Barta's bound for the XY model on a polyhedron of 14 triangles and 6 pentagons

For 18 spins 1/2, H = Σ (−SᵢˣSⱼˣ − SᵢʸSⱼʸ) over 36 bonds: the path 1–2–…–18, 1–13, 1–15, 2–11, 3–11, 3–16, 3–17, 4–11, 5–8, 6–8, 6–17, 6–18, 7–14, 8–10, 9–12, 9–13, 10–12, 13–15, 15–18, 16–18. Bound the lowest energy E with total Sᶻ = 0, and the step from E to the lowest energy with Sᶻ = 1.

Bounds are rounded outwards (lower ones down, upper ones up) unless marked “about”, and the stars' minima are rounded down. Errors and the step's range come from the printed bounds.

Every exchange element is −1/2, though the graph has odd loops, so E ≥ min Hψ/ψ for any ψ > 0 on the 48,620 configurations with 9 spins down. If a counts antiparallel bonds, ψ = 1 has Hψ/ψ = −0.5a. As a is at most 26 and averages 36×2×9×9/(18×17) = 324/17, −13 ≤ E ≤ −9.529.

Take ψ = tᵃ with t = 1.1. Exchanging an antiparallel bond's spins adds −½t^(the change in a) to the diagonal energy. The worst configuration at each a:
a | configurations | down spins of the worst | Hψ/ψ
26 | 84 | {1,3,4,6,8,9,12,14,16} | −½(5 + 6t⁻¹ + 8t⁻² + 2t⁻³ + 5t⁻⁴) ≥ −10.992
25 | 396 | {1,3,5,6,7,9,11,13,16} | −½(t + 6 + 5t⁻¹ + 9t⁻² + 2t⁻³ + 2t⁻⁴) ≥ −10.977
24 | 1468 | {1,3,4,6,7,9,10,15,16} | −½(13 + 4t⁻¹ + 2t⁻² + 4t⁻³ + t⁻⁴) ≥ −10.989
23 | 2556 | {1,3,5,6,7,11,12,13,16} | −½(2t² + 3t + 8 + 3t⁻¹ + 7t⁻²) ≥ −11.117
22 | 4608 | {1,3,4,6,7,9,12,13,16} | −½(4t² + 2t + 9 + 3t⁻¹ + 3t⁻² + t⁻³) ≥ −10.999
21 | 6556 | {1,3,5,7,8,10,11,15,16} | −½(t³ + 7t² + 3t + 4 + 6t⁻²) ≥ −11.030
20 | 7020 | {1,3,4,7,8,9,10,15,16} | −½(t⁴ + 6t² + 4t + 9) ≥ −11.063
19 | 6780 | {1,3,4,7,8,10,11,15,16} | −½(2t³ + 9t² + 2t + 5 + t⁻²) ≥ −10.790
18 | 6124 | {1,3,4,5,8,9,10,15,16} | −½(3t⁴ + 6t² + 4t + 5) ≥ −10.527
17 | 4404 | {1,3,4,5,8,9,13,15,16} | −½(2t⁴ + 2t³ + 10t² + 2t + 1) ≥ −10.446
16 | 3264 | {2,3,7…11,14,16} | −½(4t⁴ + 2t³ + 6t² + 2t + 2) ≥ −9.990
15 | 2596 | {3,4,5,11…16} | −½(3t⁴ + 4t³ + 8t²) ≥ −9.699
14 | 1272 | {1,2,4…9,13} | −½(3t⁵ + t⁴ + 8t² + t + 1) ≥ −9.038
13 | 744 | {1,2,5,6,7,8,10,11,12} | −½(2t⁵ + 4t⁴ + 2t³ + 4t² + 1) ≥ −8.790
12 | 448 | {1,2,4…8,10,11} | −½(3t⁵ + 3t⁴ + t³ + 5t²) ≥ −8.303
11 | 168 | {1…8,11} | −½(4t⁵ + 3t⁴ + 4t³) ≥ −8.080
10 | 120 | {2…8,10,11} | −½(4t⁵ + 2t⁴ + 2t³ + 2t²) ≥ −7.227
8 | 12 | {2,3,4,5,8…12} | −½(4t⁵ + 4t⁴) ≥ −6.150
So E ≥ −11.117. Raising t worsens the row a = 20, and lowering it a = 23. Numerically, those values of a hold 14% and 14% of the true state's weight.

For comparison, a star of d bonds with Sᶻ = m has its lowest level at −Δ/4 − ½√((d+1)²/4 + (Δ² − 1)m²) if |m| ≤ (d − 1)/2, where Δ = 0 is the zz coupling. Its polarized states, at Δd/4, lie higher. H is half the sum of the stars of 3, 4 and 5 bonds around every site, with the minima −4/4, −½√(2.5² − 1×0.5²) and −6/4, so E ≥ ½(−6×1 − 6×1.225 − 6×1.5) = −11.175.

The eigenvector certifies −10.15516 ≤ E ≤ −10.15515. Barta's and Rayleigh's bounds, each optimized, with parameters counted after symmetry and errors relative to that upper end:
  tᵃ (1 parameter, 0.2 s): −11.106 (9.4%) and −10.086 (0.68%)
  a factor per bond (5 parameters, 0.3 s): −10.932 (7.6%) and −10.099 (0.55%)
  + pairs at distance 2 (12 parameters, 0.5 s): −10.421 (2.6%) and −10.1493 (0.058%)
  + all pairs (17 parameters, 0.6 s): −10.304 (1.5%) and −10.1537 (0.014%)
Rayleigh's best t is about 1.169, and at its unrounded value Barta's bound is about −12.0.

With 8 spins down, such functions give [−10.203, −10.0263]. So by them alone the step lies between −10.203 + 10.1537 = −0.0493 and −10.0263 + 10.304 = 0.2777, which doesn't even show its sign. That sector's eigenvector certifies [−10.02790, −10.02789], and the two eigenvectors narrow the difference to [0.12725, 0.12727].